Density-matrix bounds for dichlorodifluoromethane (CCl₂F₂) as the C–F1 bond stretches, (8e, 8o)

The model geometry is C2v, with these bond lengths in Å: each C–F 1.33; each C–Cl 1.77. Angles: F1–C–F2 107°, Cl1–C–Cl2 111°. From there C–F1 is set to r = 1.1, 1.33, 1.6, 1.9, 2.3, 2.7 and 3.3 Å, the pieces moving rigidly. At each point H is the Coulomb Hamiltonian of 8 electrons in the 8 natural orbitals of a ¹A′ CASSCF/6-31G solution, with 25 inner orbitals (15 a′, 10 a″) kept full. This finite model is defined by its integrals in double precision, and its lower bounds say nothing about the continuum.

Orbitals at 1.33 Å (Cs labels; main atomic weights):
1 (a′): σ(C–F); F 2p 58%, C 2s 31%
2 (a′): σ(C–F); F 2p 72%, C 2p 27%
3 (a′): σ(C–Cl); Cl 3p 47%, C 2p 30%
4 (a″): σ(C–Cl); Cl 3p 60%, C 2p 39%
5 (a′): σ*(C–Cl); C 2s 40%, Cl 3p 40%
6 (a″): σ*(C–Cl); C 2p 49%, Cl 3p 36%
7 (a′): σ*(C–F); C 2p 46%, F 2p 23%, non-valence 10%
8 (a′): σ*(C–F); C 2p 55%, F 2p 25%, non-valence 11%

E(r) is H's lowest singlet eigenvalue, in millihartree (mEh) from −1155.541 hartree. The correlation energy will mean its depth below the restricted Hartree–Fock solution of H that is reached from Φ, the closed-shell determinant of these orbitals with most weight in that state. How do the lower bounds hold up along this path, and do MP2 or coupled cluster fall below them?

Energy bounds are rounded outwards (lower ones down, upper ones up), and MP2, CCSD and CCSD(T) energies towards E. The bounds' gaps, and the percentages that follow, come from the printed numbers.

⟨H⟩ is linear in the one- and two-electron density matrices (the moments), so its minimum under conditions that every state obeys is a lower bound, here certified in interval arithmetic. The minimizing moments are called the optimum. With annihilators a, occupations n = a†a and their total N, ⟨B†B⟩ ≥ 0 for any linear combination B of monomials aa (D), a†a† (Q) or a†a (G). For aaa (T1) or a†aa (T2), the three-electron terms cancel in ⟨B†B + BB†⟩ ≥ 0. The moments are spin-invariant, and obey the sum rules ⟨X(N − 8)⟩ = ⟨XS_z⟩ = 0 for X = 1 or a†a.

Full CI gives the trial state Ψ (¹A′), which is numerically exact, so the gaps below are the lower bounds' own slack.
r | natural occupations | weight of Φ | correlation energy | E ≤
1.1 Å | 1.99 1.97 1.97 1.97 0.04 0.03 0.02 0.01 | 0.95 | 94.4 | −4.026
1.33 Å | 1.98 1.97 1.97 1.96 0.04 0.03 0.03 0.03 | 0.94 | 109 | −110.070
1.6 Å | 1.97 1.97 1.96 1.93 0.07 0.04 0.03 0.03 | 0.92 | 127 | −97.503
1.9 Å | 1.97 1.96 1.96 1.84 0.17 0.04 0.03 0.03 | 0.87 | 153 | −51.838
2.3 Å | 1.97 1.97 1.96 1.59 0.41 0.04 0.03 0.03 | 0.76 | 203 | −7.866
2.7 Å | 1.97 1.97 1.96 1.33 0.67 0.04 0.03 0.03 | 0.63 | 260 | 9.443
3.3 Å | 1.98 1.97 1.96 1.11 0.89 0.04 0.03 0.03 | 0.53 | 325 | 15.077

Lower bounds, with each gap as a share of the correlation energy:
r | DQ | DQG | DQG+T1 | DQG+T1+T2
1.1 Å | −307 (321%) | −19.42 (16%) | −7.35 (3.5%) | −4.289 (0.28%)
1.33 Å | −500 (358%) | −129.02 (17%) | −114.20 (3.8%) | −110.457 (0.36%)
1.6 Å | −539 (348%) | −118.5 (17%) | −102.54 (4.0%) | −98.030 (0.41%)
1.9 Å | −508 (298%) | −74.0 (14%) | −57.70 (3.8%) | −52.463 (0.41%)
2.3 Å | −496 (240%) | −30.7 (11%) | −14.20 (3.1%) | −8.517 (0.32%)
2.7 Å | −510 (200%) | −13.1 (8.7%) | 3.41 (2.3%) | 8.810 (0.24%)
3.3 Å | −527 (167%) | −7.1 (6.8%) | 9.48 (1.7%) | 14.445 (0.19%)
mean seconds | 0.2 | 0.4 | 0.9 | 7.1

Next is the DQG optimum, uncertified. An eigenvalue is the least value of a condition's mean square over B with coefficients of norm 1 (– if above −10⁻⁵).
r | DQG gap | largest difference from Ψ's occupations | T1 eigenvalue | T2 eigenvalue | gap closed by T1
1.1 Å | 15.394 | 0.0059 | −0.0080 | −0.012 | 78%
1.33 Å | 18.95 | 0.0091 | −0.012 | −0.020 | 78%
1.6 Å | 20.997 | 0.0099 | −0.014 | −0.023 | 76%
1.9 Å | 22.162 | 0.010 | −0.015 | −0.023 | 74%
2.3 Å | 22.834 | 0.011 | −0.015 | −0.025 | 72%
2.7 Å | 22.543 | 0.011 | −0.016 | −0.025 | 73%
3.3 Å | 22.177 | 0.010 | −0.015 | −0.025 | 75%

At 1.33 Å, Ψ has the leading weights |22220000⟩ 0.940, |22111100⟩ 0.0094, |22200200⟩ 0.0066 (digits are occupations of that point's natural orbitals, in order). The DQG optimum violates T1, for example on orbitals 4 [σ(C–Cl)] and 5, 6 [σ*(C–Cl)]. Take B₁ = a₆↑a₅↓a₅↑ and B₂ = a₆↑a₄↓a₄↑ (braces are anticommutators).
rounded mean of | Ψ | DQG
{B₁†, B₁} = n₅↑n₅↓n₆↑ + (1−n₅↑)(1−n₅↓)(1−n₆↑) = 1 − n₅↑ − n₅↓ − n₆↑ + n₅↑n₅↓ + n₅↑n₆↑ + n₅↓n₆↑ | 0.9612 | 0.9701
{B₂†, B₂} = n₄↑n₄↓n₆↑ + (1−n₄↑)(1−n₄↓)(1−n₆↑) | 0.0036 | 0.0010
{B₁†, B₂} = [n₆↑ + (1−n₆↑)]a†₅↑a†₅↓a₄↓a₄↑ = a†₅↑a†₅↓a₄↓a₄↑ | −0.0487 | −0.0656
In the last column the cross term's size exceeds the Cauchy–Schwarz limit √(0.9701×0.0010) = 0.0311. For B = B₁ + 10B₂, ⟨B†B + BB†⟩ = 0.9701 + 100×0.0010 − 20×0.0656 = −0.2419, against 0.3472 in Ψ. Alone, this 2×2 block gives E ≥ −128.79, closing 1.2% of the gap.

That optimum also violates T2, for example on orbitals 1, 2 [σ(C–F)], 4 [σ(C–Cl)], 6 [σ*(C–Cl)] and 7 [σ*(C–F)]. Take B₁ = a†₂↓a₇↑a₄↑ and B₂ = a†₂↓a₆↑a₁↑.
rounded mean of | Ψ | DQG
{B₁†, B₁} = (1−n₂↓)n₄↑n₇↑ + n₂↓(1−n₄↑)(1−n₇↑) = n₂↓ − n₂↓n₄↑ − n₂↓n₇↑ + n₄↑n₇↑ | 0.0208 | 0.0202
{B₂†, B₂} = n₁↑(1−n₂↓)n₆↑ + (1−n₁↑)n₂↓(1−n₆↑) | 0.0068 | −0.0008
{B₁†, B₂} = [(1−n₂↓) + n₂↓]a†₄↑a†₇↑a₆↑a₁↑ = a†₄↑a†₇↑a₆↑a₁↑ | 0.0036 | 0.0066
The last column's −0.0008 for B₂ is already impossible, and the cross term makes it worse. For B = B₁ − 2B₂, ⟨B†B + BB†⟩ = 0.0202 − 4×0.0008 − 4×0.0066 = −0.0094, against 0.0336 in Ψ. Alone, this 2×2 block gives E ≥ −128.96, closing 0.3% of the gap.

At 2.3 Å, where the DQG gap is largest in mEh, Ψ has the leading weights |22220000⟩ 0.757, |22202000⟩ 0.191, |21120110⟩ 0.0070. The DQG optimum violates T1, for example on orbitals 3 [σ(C–Cl)] and 6, 7 [σ*(C–Cl)]. Take B₁ = a₇↑a₆↓a₆↑ and B₂ = a₇↑a₃↓a₃↑.
rounded mean of | Ψ | DQG
{B₁†, B₁} = n₆↑n₆↓n₇↑ + (1−n₆↑)(1−n₆↓)(1−n₇↑) = 1 − n₆↑ − n₆↓ − n₇↑ + n₆↑n₆↓ + n₆↑n₇↑ + n₆↓n₇↑ | 0.962 | 0.969
{B₂†, B₂} = n₃↑n₃↓n₇↑ + (1−n₃↑)(1−n₃↓)(1−n₇↑) | 0.004 | 0.000
{B₁†, B₂} = [n₇↑ + (1−n₇↑)]a†₆↑a†₆↓a₃↓a₃↑ = a†₆↑a†₆↓a₃↓a₃↑ | −0.050 | −0.069
In the last column B₂ has a mean square of about zero, which by Cauchy–Schwarz leaves no room for such a cross term. For B = B₁ + 9B₂, ⟨B†B + BB†⟩ = 0.969 + 81×0.000 − 18×0.069 = −0.273, against 0.386 in Ψ. Alone, this 2×2 block gives E ≥ −30.4, closing 1.3% of the gap.

That optimum also violates T2, for example on orbitals 1 [σ(C–F2)], 4 [σ(C–F1)], 5 [σ*(C–F1)] and 7 [σ*(C–Cl)]. Take B₁ = a†₁↑a₇↑a₅↑ and B₂ = a†₇↓a₅↑a₄↓.
rounded mean of | Ψ | DQG
{B₁†, B₁} = (1−n₁↑)n₅↑n₇↑ + n₁↑(1−n₅↑)(1−n₇↑) = n₁↑ − n₁↑n₅↑ − n₁↑n₇↑ + n₅↑n₇↑ | 0.7736 | 0.7820
{B₂†, B₂} = n₄↓n₅↑(1−n₇↓) + (1−n₄↓)(1−n₅↑)n₇↓ | 0.0021 | −0.0004
{B₁†, B₂} = −[n₅↑ + (1−n₅↑)]a†₇↑a†₇↓a₄↓a₁↑ = −a†₇↑a†₇↓a₄↓a₁↑ | −0.0055 | −0.0374
The last column's −0.0004 for B₂ is already impossible, and the cross term makes it worse. For B = B₁ + 13B₂, ⟨B†B + BB†⟩ = 0.7820 − 169×0.0004 − 26×0.0374 = −0.2580, against 0.9855 in Ψ. Alone, this 2×2 block gains next to nothing.

At 3.3 Å, Ψ has the leading weights |22220000⟩ 0.526, |22202000⟩ 0.424, |21120110⟩ 0.0047. The DQG optimum violates T1, for example on orbitals 3 [σ(C–Cl)] and 6, 7 [σ*(C–Cl)]. Take B₁ = a₇↑a₆↓a₆↑ and B₂ = a₇↑a₃↓a₃↑.
rounded mean of | Ψ | DQG
{B₁†, B₁} = n₆↑n₆↓n₇↑ + (1−n₆↑)(1−n₆↓)(1−n₇↑) = 1 − n₆↑ − n₆↓ − n₇↑ + n₆↑n₆↓ + n₆↑n₇↑ + n₆↓n₇↑ | 0.962 | 0.970
{B₂†, B₂} = n₃↑n₃↓n₇↑ + (1−n₃↑)(1−n₃↓)(1−n₇↑) | 0.004 | 0.000
{B₁†, B₂} = [n₇↑ + (1−n₇↑)]a†₆↑a†₆↓a₃↓a₃↑ = a†₆↑a†₆↓a₃↓a₃↑ | −0.049 | −0.068
In the last column B₂ has a mean square of about zero, which by Cauchy–Schwarz leaves no room for such a cross term. For B = B₁ + 9B₂, ⟨B†B + BB†⟩ = 0.970 + 81×0.000 − 18×0.068 = −0.254, against 0.404 in Ψ. Alone, this 2×2 block, the better of two tried, gives E ≥ −6.8, closing 1.4% of the gap.

MP2, CCSD (iterated from the CISD amplitudes) and CCSD(T) are floating-point values for the same H, on the restricted Hartree–Fock solution that Φ relaxes to. A value below a lower bound is marked with the first rung that shows it. A ? means that the printed bounds do not decide. Unmarked values lie above E.
r | HOMO–LUMO gap (hartree) | MP2 | CCSD | CCSD(T)
1.1 Å | 0.89 | 17.1 | −3.28 | −3.857
1.33 Å | 0.87 | −85.1 | −109.03 | −109.84
1.6 Å | 0.84 | −65.8 | −95.91 | −97.18
1.9 Å | 0.63 | −8.2 | −49.4 | −51.48
2.3 Å | 0.42 | 58.8 | −3.8 | −8.38 ?
2.7 Å | 0.30 | 93.4 | 14.7 | 5.9 < DQG+T1+T2
3.3 Å | 0.20 | 84.5 | 21.0 | 5.7 < DQG+T1
CCSD(T) is below this H's exact energy at 2.7 Å and 3.3 Å, at 3.3 Å by at least 14.445 − 5.7 = 8.745 mEh (2.7% of the correlation energy).

One point's lower bound and another's upper bound enclose E(3.3 Å) − E(1.33 Å), which the trial energies put at 125.147.
conditions | at least | at most | width over that
DQG | −7.1 − (−110.070) = 102.97 | 15.077 − (−129.02) = 144.097 | 33%
DQG+T1 | 9.48 − (−110.070) = 119.55 | 15.077 − (−114.20) = 129.277 | 7.8%
DQG+T1+T2 | 14.445 − (−110.070) = 124.515 | 15.077 − (−110.457) = 125.534 | 0.81%
DQG+T1 proves that 1.33 Å is the lowest of these points in this orbital space, whereas DQG cannot rule out 1.6 Å.